Barta's bound for the XY model on a polyhedron of 10 triangles and 10 quadrilaterals

For 17 spins 1/2, H = Σ (−SᵢˣSⱼˣ − SᵢʸSⱼʸ) over 35 bonds: the path 1–2–…–17, 1–4, 1–5, 1–10, 2–4, 2–9, 3–6, 3–8, 4–6, 5–11, 7–11, 7–13, 8–14, 9–15, 10–16, 12–16, 12–17, 13–17, 14–17, 15–17. Bound the lowest energy E with total Sᶻ = 1/2, and the step from E to the lowest energy with Sᶻ = 3/2.

Bounds are rounded outwards (lower ones down, upper ones up) unless marked “about”, and the stars' minima are rounded down. Errors and the step's range come from the printed bounds.

Every exchange element is −1/2, though the graph has odd loops, so E ≥ min Hψ/ψ for any ψ > 0 on the 24,310 configurations with 8 spins down. If a counts antiparallel bonds, ψ = 1 has Hψ/ψ = −0.5a. As a is at most 28 and averages 35×2×8×9/(17×16) = 315/17, −14 ≤ E ≤ −9.264.

Take ψ = tᵃ with t = 1.11. Exchanging an antiparallel bond's spins adds −½t^(the change in a) to the diagonal energy. The worst configuration at each a:
a | configurations | down spins of the worst | Hψ/ψ
28 | 5 | {2,5,6,8,10,12,13,15} | −½(4t⁻¹ + 8t⁻² + 2t⁻³ + 10t⁻⁴ + 4t⁻⁶) ≥ −10.143
27 | 30 | {2,4,5,8,10,12,13,15} | −½(t + 2 + 3t⁻¹ + 6t⁻² + 2t⁻³ + 9t⁻⁴ + 4t⁻⁶) ≥ −10.106
26 | 80 | {2,3,5,7,10,12,13,15} | −½(t² + t + 2 + 3t⁻¹ + 6t⁻² + 2t⁻³ + 9t⁻⁴ + 2t⁻⁶) ≥ −10.188
25 | 170 | {3,4,5,8,10,12,13,15} | −½(t² + t + 3 + 4t⁻¹ + 8t⁻² + t⁻³ + 7t⁻⁴) ≥ −10.391
24 | 380 | {1,3,5,7,9,12,13,15} | −½(t² + t + 5 + 4t⁻¹ + 9t⁻² + t⁻³ + 3t⁻⁴) ≥ −10.479
23 | 800 | {1,3,4,8,10,12,13,15} | −½(2t² + 2t + 6 + 3t⁻¹ + 6t⁻² + t⁻³ + 3t⁻⁴) ≥ −10.483
22 | 1530 | {1,3,6,9,10,12,13,14} | −½(3t² + t + 7 + 5t⁻¹ + 6t⁻²) ≥ −10.591
21 | 2570 | {1,4,6,7,9,12,13,15} | −½(4t² + 2t + 8 + 4t⁻¹ + 3t⁻²) ≥ −10.594
20 | 3365 | {1,4,5,8,9,12,13,17} | −½(6t² + 4t + 6 + 2t⁻¹ + 2t⁻²) ≥ −10.629
19 | 3860 | {2,4,7,9,11,12,13,15} | −½(10t² + 2t + 2 + 5t⁻¹) ≥ −10.523
18 | 3320 | {3,4,5,8,11,12,14,17} | −½(2t⁴ + 6t² + 4t + 4 + 2t⁻¹) ≥ −10.336
17 | 2990 | {1,2,4,7,8,9,12,13} | −½(t⁴ + t³ + 9t² + 3t + 2 + t⁻¹) ≥ −10.103
16 | 1975 | {1,2,7,8,9,10,12,13} | −½(t⁶ + 2t⁴ + 3t³ + 5t² + t + 3 + t⁻²) ≥ −10.046
15 | 1590 | {1,2,3,4,8,12,13,14} | −½(4t⁴ + 2t³ + 6t² + 2t + t⁻¹) ≥ −9.661
14 | 710 | {1,2,3,4,12,13,14,17} | −½(2t⁶ + 2t⁴ + 4t³ + 6t²) ≥ −9.821
13 | 580 | {1,2,4,5,7,11,12,13} | −½(6t⁴ + 3t³ + 2t² + t + 1) ≥ −8.893
12 | 75 | {1,2,3,7…11} | −½(3t⁶ + 2t⁴ + t³ + 4t² + 2t) ≥ −8.582
11 | 230 | {1,4,5,6,7,11,12,13} | −½(t⁶ + 4t⁴ + 4t³ + 2t²) ≥ −7.939
9 | 40 | {1…6,11,12} | −½(2t⁶ + 2t⁴ + t³ + 4t²) ≥ −6.537
7 | 10 | {1…8} | −½(t⁶ + 4t⁴ + 2t²) ≥ −5.204
So E ≥ −10.629. Raising t worsens the row a = 20, and lowering it a = 22. Numerically, those values of a hold 17% and 13% of the true state's weight.

For comparison, a star of d bonds with Sᶻ = m has its lowest level at −Δ/4 − ½√((d+1)²/4 + (Δ² − 1)m²) if |m| ≤ (d − 1)/2, where Δ = 0 is the zz coupling. Its polarized states, at Δd/4, lie higher. H is half the sum of the stars of 4 and 5 bonds around every site, with the minima −½√(2.5² − 1×0.5²) and −6/4, so E ≥ ½(−15×1.225 − 2×1.5) = −10.6875.

The eigenvector certifies −9.84444 ≤ E ≤ −9.84443. Barta's and Rayleigh's bounds, each optimized, with parameters counted after symmetry and errors relative to that upper end:
  tᵃ (1 parameter): −10.602 (7.7%) and −9.757 (0.89%)
  a factor per bond and site (6 parameters): −10.555 (7.2%) and −9.770 (0.76%)
  + pairs at distance 2 (11 parameters, 0.3 s): −10.097 (2.6%) and −9.8405 (0.040%)
  + all pairs (13 parameters, 0.2 s): −10.048 (2.1%) and −9.8415 (0.030%)
Rayleigh's best t is about 1.143, and at its unrounded value Barta's bound is about −10.9.

With 7 spins down, such functions give [−9.737, −9.5525]. So by them alone the step lies between −9.737 + 9.8415 = 0.1045 and −9.5525 + 10.048 = 0.4955. That sector's eigenvector certifies [−9.55443, −9.55442], and the two eigenvectors narrow the difference to [0.29, 0.29002].